Relaxation rate of a birth–death process with cooperatively repressed production

A count n = 0, 1, 2, … rises by one at rate b(n) = 100/(n² + 25) (cooperatively repressed production) and falls by one at rate d(n) = n (decay). Bound the generator's gap Δ, with no cut-off on n.

Bounds are rounded outwards (lower ones down, upper ones up), and the constant B in Hardy's inequality is rounded up. Percentages come from the printed bounds.

For any observable f, the differences f(n+1) − f(n) decay under a tridiagonal matrix whose row n is −d(n), a(n) = b(n) + d(n+1), −b(n+1). Constants drop out, so its lowest level is Δ. A positive trial vector with successive ratios v(n) gives Chen's Barta-type bound Δ ≥ inf κ(n), κ = a(n) − d(n)/v(n−1) − b(n+1)v(n).
With v = 1, κ = (n⁴ + 2n³ + 51n² + 250n + 750)/[(n² + 25)(n² + 2n + 26)], and runs 15/13, 1.40, 1.51, 1.50, 59/41, 83/61, …. Its infimum is the limit n → ∞, so Δ ≥ 1.
With v = 51/50, κ = (n⁵ + 53n⁴ + 153n³ + 2549n² + 13400n + 35700)/[51(n² + 25)(n² + 2n + 26)], and runs 14/13, 1.35, 1.49, 62/41, 1.48, 1.43, …. Its least value is at n = 0, so Δ ≥ 14/13.

From π(n+1)/π(n) = b(n)/d(n+1), the equilibrium π runs 0.031, 0.12, 0.24, 0.27, 0.20, 0.097, 0.032, 0.0076, …, with median 3. Hardy's inequality gives Δ ≥ 1/(4B), where B is the largest product of a tail's probability and the resistance Σ1/(πb) between it and the median. From the unrounded π, the largest on each side are 0.1536 × 3.344 for n ≤ 1 and 0.1389 × 3.305 for n ≥ 5. So Δ ≥ 1/(4 × 0.514) ≥ 0.486.

To force κ ≥ x, take p(n) = b(n+1)v(n) from the pivots p(n) = a(n) − x − b(n)d(n)/p(n−1):
n | b | d | a | p at x = 1.44, rounded down | at 1.45, up
0 | 4 | 0 | 5 | 3.56 | 3.55
1 | 50/13 | 1 | 76/13 | 3.325 | 3.313
2 | 100/29 | 2 | 187/29 | 2.934 | 2.917
3 | 50/17 | 3 | 118/17 | 2.493 | 2.467
4 | 100/41 | 4 | 305/41 | 2.085 | 2.035
5 | 2 | 5 | 8 | 1.763 | 1.636
6 | 100/61 | 6 | 527/61 | 1.62 | 1.178
7 | 50/37 | 7 | 346/37 | 2.072 | −0.1287
8 | 100/89 | 8 | 901/89 | – | –
As p(7) ≥ (3/2)b(8), continue with v = 3/2. Then κ(8 + j) − 1.44 ≥ (25j⁵ + 1017j⁴ + 17753j³ + 159361j² + 741616j + 1369228)/[75(j² + 16j + 89)(j² + 18j + 106)] ≥ 0, so Δ ≥ 1.44. The pivot −0.1287 shows that a finite block has a level at or below 1.45, so Δ ≤ 1.45.

The same two tests, with x optimized:
pivots kept | tail v | Δ ≥ | Δ ≤ | width over the best upper bound | seconds
2 | 51/50 | 1.29 | 3.42 | 147% | 0.2
3 | 21/20 | 1.353 | 2.53 | 81% | 0.2
5 | 21/20 | 1.4377 | 1.69 | 17% | 0.2
6 | 21/20 | 1.4435 | 1.527 | 5.8% | 0.2
8 | 21/20 | 1.44514 | 1.4493 | 0.29% | 0.2
9 | 21/20 | 1.44518 | 1.44574 | 0.039% | 0.2
11 | 21/20 | 1.44519 | 1.44520 | <0.001% | 0.2

So 1.44519 ≤ Δ ≤ 1.44520, a width of under 0.001% of the upper bound. Hardy reaches 34% of that bound, and v = 51/50 reaches 75%. The test function n has ⟨b⟩/Var n ≈ 2.96/2.04, about 1.00 times that bound (uncertified).